A quantum dot of 17 unit cubes in three layers

Layer 1:
· · · ·
A B C ·
· · D ·

Layer 2:
· E F ·
G H I J
K L · ·

Layer 3:
· M N ·
· O P ·
· Q · ·

Layers are stacked along z, with x to the right and y up the page. Bound the lowest eigenvalue λ of the continuum −∇² in the union of A to Q, with ψ = 0 on its surface. How much does λ rise when one cube is removed?

Bounds, including those on each rise, are rounded outwards (lower ones down, upper ones up). Gaps and rises come from the printed bounds.

Enlarging the dot lowers λ, so the enclosing 4×3×3 box gives λ ≥ π²(1/16 + 1/9 + 1/9) ≥ 2.810. The ball of the same volume 17, with a radius just under 1.5951, lies lower too (Faber–Krahn), so λ ≥ π²/1.5951² ≥ 3.879. Along a wall-to-wall chord of length ℓ, the kinetic energy is at least π²/ℓ² per unit probability. Summed over the axis-parallel chords through a point, 1/ℓ² is 1/16 + 1/9 + 1/9 = 41/144 in H; 1/16 + 1/9 + 1/4 = 61/144 in I; 1/9 + 1/9 + 1/4 = 17/36 in C and O; 1/16 + 1/4 + 1/4 = 9/16 in G; 1/9 + 1/4 + 1/4 = 11/18 in E, L, M and P; 1/4 + 1/4 + 1/4 = 3/4 in F and N; and no less in A, B, D, J, K and Q. So λ ≥ 41π²/144 ≥ 2.810.

A plane section, which costs at least its own lowest level (certified separately), can replace two of the chords. Each cube then pays for its section and for the chord normal to it.

normal | sections and their lower bounds | a cheapest cube | λ ≥
x | BEHLMOQ 3.26; CDFINP 4.66; AGK 9.58; J 19.73 | H: 3.26 + π²/16 | 3.87
y | ABCGHIJOP 2.57; EFMN 4.93; KLQ 9.58; D 19.73 | H: 2.57 + π²/9 | 3.66
z | EFGHIJKL 3.60; MNOPQ 4.69; ABCD 9.35 | H: 3.60 + π²/9 | 4.69

The inscribed 2×2×2 box EFHIMNOP gives λ ≤ 3π²/4 ≤ 7.403. A better trial state mixes the normalized ground states of four boxes, each extended by zero: u₁ on EFHIMNOP (2×2×2, level 7.403), u₂ on ABCGHI (3×1×2, level 13.44), u₃ on EHLMOQ (1×3×2, level 13.44) and u₄ on GHKL (2×2×1, level 14.81). Where they overlap, (∫uᵢuⱼ, ∫∇uᵢ·∇uⱼ) is (0.154, 0.170) for u₁u₂; (0.486, 2.94) for u₁u₃; (0.0608, −0.150) for u₁u₄; (0.163, −0.0447) for u₂u₃; (0.291, 1.77) for u₂u₄ and u₃u₄. These are rounded to the safe side, and ψ = 10u₁ + 2u₂ + u₃ + u₄ has ∫ψ² ≥ 125.494 and ∫|∇ψ|² ≤ 895.3512, so λ ≤ 7.135.

Hersch's method gives each shared face its own number p, and adds p∫ψ² over that face to the energy on one side and −p∫ψ² on the other, which changes nothing in total. Each cube then separates into intervals with these Robin coefficients at their ends (∞ at walls), and λ is at least the lowest cube's level. The table gives each interval's two coefficients and its ground state, with rounded constants and coordinates measured within the cube, and adds up the exact levels, each rounded down.

cube | x ends: ground state | y | z | level ≥
A | (∞, −0.9): sin(0.542x) | (∞, ∞): sin(πy) | (∞, −2.1): sinh(2.03z) | 0.29 + 9.86 − 4.12 = 6.03
B | (0.9, 0): cos(0.827(1−x)) | (∞, ∞): sin(πy) | (∞, −2.2): sinh(2.14z) | 0.68 + 9.86 − 4.58 = 5.96
C | (0, ∞): cos(πx/2) | (3.7, ∞): sin(2.54(1−y)) | (∞, −1.8): sinh(1.68z) | 2.46 + 6.45 − 2.82 = 6.09
D | (∞, ∞): sin(πx) | (∞, −3.7): sinh(3.70y) | (∞, ∞): sin(πz) | 9.86 − 13.66 + 9.86 = 6.06
E | (∞, 0): sin(πx/2) | (−0.9, ∞): sin(0.542(1−y)) | (∞, 0.4): sin(1.79z) | 2.46 + 0.29 + 3.20 = 5.95
F | (0, ∞): cos(πx/2) | (−0.8, ∞): sin(0.759(1−y)) | (∞, 0.3): sin(1.74z) | 2.46 + 0.57 + 3.03 = 6.06
G | (∞, −2): sinh(1.92x) | (1.4, ∞): sin(2.15(1−y)) | (2.1, ∞): sin(2.31(1−z)) | −3.67 + 4.61 + 5.33 = 6.27
H | (2, 0.5): cos(1.34x − 0.98) | (1.9, 0.9): cos(1.46y − 0.91) | (2.2, 0.6): sin(1.41z + 0.57) | 1.79 + 2.14 + 1.97 = 5.90
I | (−0.5, 3.7): sin(0.799(1−x) + 0.21) | (∞, 0.8): sin(1.96y) | (1.8, 0.4): cos(1.26z − 0.96) | 0.63 + 3.83 + 1.59 = 6.05
J | (−3.7, ∞): sinh(3.70(1−x)) | (∞, ∞): sin(πy) | (∞, ∞): sin(πz) | −13.66 + 9.86 + 9.86 = 6.06
K | (∞, −1.7): sinh(1.55x) | (∞, −1.4): sinh(1.14y) | (∞, ∞): sin(πz) | −2.42 − 1.31 + 9.86 = 6.13
L | (1.7, ∞): sin(2.22(1−x)) | (∞, −1.9): sinh(1.80y) | (∞, 1.2): sin(2.09z) | 4.94 − 3.24 + 4.37 = 6.07
M | (∞, 0.1): sin(1.63x) | (−0.3, ∞): sin(1.35(1−y)) | (−0.4, ∞): sin(1.26(1−z)) | 2.66 + 1.82 + 1.59 = 6.07
N | (−0.1, ∞): sin(1.50(1−x)) | (−0.3, ∞): sin(1.35(1−y)) | (−0.3, ∞): sin(1.35(1−z)) | 2.26 + 1.82 + 1.82 = 5.90
O | (∞, 0.5): sin(1.84x) | (1.9, 0.3): sin(1.23y + 0.58) | (−0.6, ∞): sin(1.05(1−z)) | 3.37 + 1.52 + 1.10 = 5.99
P | (−0.5, ∞): sin(1.17(1−x)) | (∞, 0.3): sin(1.74y) | (−0.4, ∞): sin(1.26(1−z)) | 1.35 + 3.03 + 1.59 = 5.97
Q | (∞, ∞): sin(πx) | (∞, −1.9): sinh(1.80y) | (−1.2, ∞): sinh(0.790(1−z)) | 9.86 − 3.24 − 0.63 = 5.99

Hence λ ≥ 5.90, set by H and N, which beats the planes' 4.69. Subdividing tightens this. Each row below uses the optimal p on its grid for the lower bound, and Rayleigh–Ritz with piecewise triquadratic functions for the upper one. Graded parts grow as 1:3:5 from both ends.

parts per side | numbers p | functions | lower | upper | gap/upper | time
1 | 25 | 53 | 6.00 | 6.75 | 11% | 8 ms
2 equal | 304 | 715 | 6.24 | 6.65 | 6.2% | 60 ms
4 equal | 2848 | 7127 | 6.41 | 6.61 | 3.0% | 0.8 s
4 graded | 2848 | 7127 | 6.46 | 6.60 | 2.1% | 0.7 s
6 graded | 10080 | 25763 | 6.520 | 6.587 | 1.0% | 6.7 s

Removing a cube can only raise λ. The same method encloses the new level, here for seven of the cubes, favouring the well-occupied ones, beside the (uncertified) probability that each held before. Rises are measured from [6.520, 6.587].

removed | probability | lower | upper | rise
B | 1.2% | 6.803 | 6.895 | 3.2% to 5.8%
E | 9.9% | 8.60 | 8.95 | 30% to 38%
F | 9.0% | 8.15 | 8.47 | 23% to 30%
H | 23% | 10.08 | 10.36 | 53% to 59%
I, which cuts off J | 15% | 9.18 | 9.52 | 39% to 47%
N | 7.5% | 7.75 | 8.07 | 17% to 24%
O | 13% | 8.87 | 9.23 | 34% to 42%